The best order of 5 unequal ions in a linear harmonic trap

5 classical particles move on the x axis: 2 of kind A (charge q = 1, trap energy 0.5x²), 1 of kind B (charge q = 1, trap energy x²) and 2 of kind C (charge q = 3, trap energy 2x²). A pair at distance r adds qq′/r. Find the order in the ground state, and enclose its energy E₀.

Bounds, including the cost of other orders, are rounded outwards (lower ones down, upper ones up), and the closest rival's energy down and its slack up. Percentages come from the printed bounds.

Clusters first. Write each trap energy as kx²/2. The k total 12, so Lagrange's identity bounds the trap energy below by Σ_pairs kk′r²/24, and each pair can be minimized alone.
pair | number | energy | best r | minimum
AA | 1 | (1/24)r² + 1/r | 2.289 | 0.6552
AB | 2 | (1/12)r² + 1/r | 1.817 | 0.8255
AC | 4 | (1/6)r² + 3/r | 2.08 | 2.1634
BC | 2 | (1/3)r² + 3/r | 1.651 | 2.7257
CC | 1 | (2/3)r² + 9/r | 1.89 | 7.1433
So E₀ ≥ 23.55. The sum of a triple's three such pair energies has the minimum (certified as below) ABA 2.414 (×1), ACA 5.224 (×2), ABC 6.025 (×4), ACC 12.239 (×2), CBC 13.537 (×1). Each pair lies in 3 triples, and dividing the total by 3 gives E₀ ≥ 24.99. The 5 clusters of 4, divided by 3, give 26.29.

In a fixed order each pair energy is convex in x′ − x, so it lies above its tangent at trial positions, a constant force qq′/r². The particles then decouple. With G the net force on one from the others, minimizing kx²/2 − Gx gives E ≥ E_trial − Σ (kx − G)²/(2k) for that whole order. Take ACBCA at −2.3, −1, 0, 1, 2.3. For each later particle, a row gives the distance, the pair energy and the force on that particle.
A₁ | 1.3, 2.3077, 1.775 | 2.3, 0.4348, 0.189 | 3.3, 0.9091, 0.275 | 4.6, 0.2174, 0.047
C₂ | 1, 3, 3 | 2, 4.5, 2.25 | 3.3, 0.9091, 0.275
B₃ | 1, 3, 3 | 2.3, 0.4348, 0.189
C₄ | 1.3, 2.3077, 1.775
particle | G | kx | slack
A₁ | −2.286 | −2.3 | 9.8×10⁻⁵
C₂ | −3.75 | −4 | 0.0078
B₃ | 0 | 0 | 0
C₄ | 3.75 | 4 | 0.0078
A₅ | 2.286 | 2.3 | 9.8×10⁻⁵
The rows' pair energies sum to 3.869 + 8.4091 + 3.4348 + 2.3077, and the trap adds 9.2900. The minimum for ACBCA is therefore in [27.294, 27.311].

trial for ACBCA | lower | upper | gap/E₀
equal spacing 1.1 from −2.2, matched to the equilibrium | 25.6 | 27.7 | 7.7%
equilibrium rounded to 0.1 | 27.294 | 27.311 | 0.062%
equilibrium rounded to 0.01 | 27.3046 | 27.3068 | 0.0081%
equilibrium rounded to 0.001 | 27.30631904 | 27.30631951 | 1.7×10⁻⁶%
Measured from the final upper bound, the cluster bounds leave 14%, 8.5% and 3.7%.

The closest rival, ABCCA, taken at −2.27, −1.33, −0.35, 1, 2.31, has the unbalanced forces −0.004, 0.04, −0.025, 0.023, −0.015, so it can't go below its energy less its slack, 27.728 − 0.001 = 27.727. Certifying all 16 orders (up to reflection) at their equilibria, in interval arithmetic, took 0.02 s.
rank | order | spacings | E, at least
1 | ACBCA | 1.30, 0.98, 0.98, 1.30 | 27.30631935
2 | ABCCA | 0.94, 0.98, 1.35, 1.31 | 27.728
3 | AACBC | 0.85, 1.09, 0.96, 1.03 | 27.967
4 | AABCC | 0.84, 0.76, 0.94, 1.39 | 28.170
5 | ACBAC | 1.29, 0.95, 0.63, 0.96 | 28.63
6 | AACCB | 0.85, 1.10, 1.33, 1.02 | 28.64
7 | ACABC | 1.28, 0.93, 0.62, 0.99 | 28.75
8 | ABCAC | 0.94, 0.96, 0.95, 0.98 | 28.99
9 | ABACC | 0.90, 0.62, 0.94, 1.38 | 29.00
10 | ACCAB | 1.30, 1.34, 0.99, 0.65 | 29.03
11 | ACACB | 1.28, 0.95, 0.94, 1.01 | 29.35
12 | CABAC | 0.94, 0.61, 0.61, 0.94 | 30.01
13 | CAABC | 0.93, 0.60, 0.59, 0.97 | 30.17
14 | BACAC | 0.64, 0.98, 0.95, 0.97 | 30.32
15 | BAACC | 0.62, 0.63, 0.94, 1.37 | 30.34
16 | BCAAC | 1.00, 0.91, 0.62, 0.94 | 30.76
The first equilibrium's energy is at most 27.30631936. So 27.30631935 ≤ E₀ ≤ 27.30631936, and the ground state is ACBCA. Any inequivalent order costs at least 0.42 more, about 1.5% of E₀.